Vibrational levels v = 0 to 4 of ¹³³Cs¹³C

The ⁴Σ⁻ state of ¹³³Cs¹³C, not rotating and with electron spin ignored, is modelled in cm⁻¹ on the whole line by

H = −1.722 d²/dx² + V, V = 11860y² + 500y³ + 200y⁵ + 300y⁶, y = 1 − e⁻ˣ < 1.

Here x = 1.1(r − 2.769) for a bond length r in Å, and the reduced mass 11.844 u gives the kinetic coefficient K = 1.722. V was fitted to B3LYP/def2-TZVPP energies from 2.42 to 3.35 Å (rms error 0.5 cm⁻¹ about its unrounded minimum) and made to keep a single well outside that range; the rounded numbers define H.

Enclose the eigenvalues E₀ < … < E₄. Could a single Morse curve have these 5 levels? All claims are about this model, not about experiment.

Bounds, including derived ones and any figure marked "at least", are rounded outwards (lower ones down, upper ones up). Unless stated otherwise, widths and differences come from the printed numbers.

A lower bound on E₄ from a trial function needs one on E₅ first. The Morse curve M = 11560(y + 0.005)² − 10 lies under V, since V − M ≈ 9.711 − 115.6y + 300y² + 500y³ + 200y⁵ + 300y⁶ is never negative for y ≤ 1 (Sturm's theorem). Its levels, 283.5904(v + ½) − 1.722(v + ½)² − 10, are lower bounds by the min–max principle: E₀ ≥ 131.3, E₁ ≥ 411.5, E₂ ≥ 688.2, E₃ ≥ 961.4, E₄ ≥ 1231.2 and E₅ ≥ 1497.6.

As trial functions take φ_v = exp(−(82.62 − v)x − 83e⁻ˣ) L_v^(165.24 − 2v)(166e⁻ˣ), with L a Laguerre polynomial. They are the eigenfunctions of a Morse curve close to 11863(y + 0.00145)², and their mean energies ε and variances σ² are rational. Kato's inequalities, ε − σ²/(β − ε) ≤ E_v ≤ ε + σ²/(ε − α) for E_(v−1) ≤ α < ε < β ≤ E_(v+1), pass each level's best bound so far to its neighbour. Going down, the first step is 1253.5641 − 17.40/(1497.6 − 1253.5641) for E₄. Going up from E₀ ≤ 142.509, the first step is 425.0804 + 8.195/282.5714 for E₁.

v | ε | σ² | lower | upper
0 | 142.5088 | 4.148 | 142.494 | 142.509
1 | 425.0804 | 8.195 | 425.051 | 425.110
2 | 704.4405 | 7.284 | 704.414 | 704.467
3 | 980.5987 | 8.135 | 980.568 | 980.629
4 | 1253.5641 | 17.40 | 1253.492 | 1253.628

Lehmann's method uses all functions at once: if (H − λ)(H − 1497.6) is negative on a j-dimensional space, at least j levels lie between λ and 1497.6, and as at most 5 lie below that, E_(5−j) > λ. Take exp(−(78.62 + k)x − 83e⁻ˣ) for k = 0, …, N − 1, which span φ₀ to φ₄ at N = 5. With Ritz values from above, the widths, in parts per million of the fundamental (282.6 cm⁻¹), are as follows. The first row is the table above, and the others are taken before rounding. Only the first row's time includes optimizing the exponents.

functions | E₀ | E₁ | E₂ | E₃ | E₄ | time
one each | 53 | 210 | 190 | 220 | 480 | 600 ms
N = 5 | 0.021 | 1.0 | 14 | 46 | 230 | 8 ms
N = 9 | <0.001 | <0.001 | <0.001 | <0.001 | 0.74 | 9 ms
N = 13 | <0.001 | <0.001 | <0.001 | <0.001 | <0.001 | 20 ms

Combining the same 5 functions divides the width by 2500 for E₀, and by 2.1 for E₄. For v = 1 and 2, ε is provably below E_v (by up to 0.0038), so the mean alone would have been a false upper bound. The best of these enclosures for ¹³³Cs¹³C, rounded outwards, are:

v | E_v | E_v − 2E_(v−1) + E_(v−2)
0 | [142.49504, 142.49505] | –
1 | [425.08127, 425.08128] | –
2 | [704.44433, 704.44434] | [−3.22319, −3.22315]
3 | [980.59332, 980.59333] | [−3.21409, −3.21405]
4 | [1253.53686, 1253.53687] | [−3.20547, −3.20543]

A Morse spectrum has equal second differences, so these levels are not one. Extrapolating it from the lowest three gives 6E₂ − 8E₁ + 3E₀ for v = 4. That lies in [1253.50086, 1253.50103], and is too low by at least 0.035 cm⁻¹.

Gaps and ratios use the printed bounds unless stated. Intermediate decimals and uncertified values are each rounded from full precision.